Heat-bath dynamics of the paths of a 3-state Markov chain

A doubly infinite sequence of the letters a, b, c is a stationary Markov chain, whose transition matrix is [[1,2,0], [2,0,1], [1,2,0]]/3. At rate 1 each site is redrawn given all the others. Bound the generator's gap Δ in equilibrium.

All bounds are rounded outwards (lower ones down, upper ones up). The percentage width comes from the printed bounds, as does the percentage after “at least”, which is rounded down.

Minus the generator is H = Σhᵢ, with projectors hᵢ = 1 − (conditional average over site i). In each context, with a dot for that site, the odds of a:b:c are
1:4:0 in a·a c·a
2:0:1 in b·a b·b
Elsewhere its value is forced.
The moves connect all fillings of 3 or more sites, so only constants are invariant.

H² is H plus anticommutators, and only nearby ones can be negative. They obey {hᵢ,hⱼ} ≥ −c(hᵢ + hⱼ), with c the largest canonical correlation below 1 between the two sites, given the rest. The leading cases, one for each nonzero value:
context | joint weights | c²
a··a | [[1,4,0], [4,0,2], [0,0,0]] | 53/75
a··b | [[1,0,0], [4,0,2], [0,0,0]] | 2²/(1·6·5·2) = 1/15
So c ≤ 0.841: H² ≥ (1 − 2c)H has coefficient −0.682 and fails.

The transfer matrix on a, b, c is [[1,2,0], [2,0,1], [1,2,0]]/3. From (3x + 2)x(x − 1) = 0 its top eigenvalue is 1, with left vector (7, 6, 2) and right (1, 1, 1). So P(aa) = 7/45, P(ab) = 14/45, P(ba) = 4/15, P(bc) = 2/15, P(ca) = 2/45, P(cb) = 4/45.

Upper bounds. A test function Σₓe^(ikx)uₓ gives Δ ≤ f/S, its Dirichlet form over its variance, per site. Below, [w] is 1 where the string w occurs and 0 elsewhere. For u = [b] at k = π, f sums probability × rate × |change|² over one direction of each move that contributes: (b→a)a 4/15 × 1/5 × 1. S is the Fourier sum of the covariances at all distances. The best few distinct bounds from each length of string, with k the best multiple of π/2 or π/3 for each u:
u | mean | covariance at distance 0, 1, … | k | S | f | Δ ≤
[a] | 7/15 | 56/225, −14/225, 28/675 | π | 28/45 | 32/225 | 8/35
[b] | 2/5 | 6/25, −4/25, 8/75 | π | 6/5 | 4/75 | 2/45
[a] − [b] | 1/15 | 194/225, −32/75, 64/225 | π | 154/45 | 68/225 | 34/385
[b] − [c] | 4/15 | 104/225, −22/75, 44/225 | π | 20/9 | 32/225 | 8/125
[ab] | 14/45 | 434/2025, −196/2025, 28/675 | π | 266/405 | 68/675 | 102/665
[ba] | 4/15 | 44/225, −16/225, 32/675 | π | 28/45 | 32/225 | 8/35
[bab] | 8/45 | 296/2025, −64/2025, 32/675 | π | 40/81 | 304/2025 | 38/125
[bcb] | 4/45 | 164/2025, −16/2025, 8/675 | π | 68/405 | 16/225 | 36/85
Optimizing u on 2, 3, 4, 5, 6 sites (3, 6, 12, 24, 48 parameters, 0.05 s) gives Δ ≤ 0.0400, 0.02879, 0.028595, 0.028579, 0.028578 at k = π.

Lower bounds. Let εₘ be the least nonzero level of m consecutive terms with the worst fixed boundary. Terms more than 1 apart commute, so their products are ≥ 0, and ‖h‖ ≤ 1. Squaring the block and adding its translates, as Knabe did, then gives Δ ≥ (mεₘ − 1)/(m − 1), which no length below makes positive. A semidefinite program also finds a γ for which H² − γH splits into positive m-term pieces and positive distant products, so Δ ≥ γ.
m | largest matrix | εₘ ≥ | that boundary | unknowns in the program | γ | seconds
2 | 4 | 0.1593 | a…a | 4 | fails (≈ −0.64) | 0.01
3 | 8 | 0.0943 | a…a | 26 | fails (≈ −0.054) | 0.02
4 | 16 | 0.0755 | a…a | 126 | 0.0261 | 0.06
5 | 32 | 0.0614 | a…a | 550 | 0.028537 | 0.2
6 | 64 | 0.0538 | a…a | 2294 | 0.028567 | 2
7 | 128 | 0.0483 | a…a | – | not run | 0.03
8 | 256 | 0.0445 | a…a | – | not run | 0.1

So 0.028567 ≤ Δ ≤ 0.028578, a width of 0.038% of the upper bound. The level ε₈ exceeds Δ by at least 55%.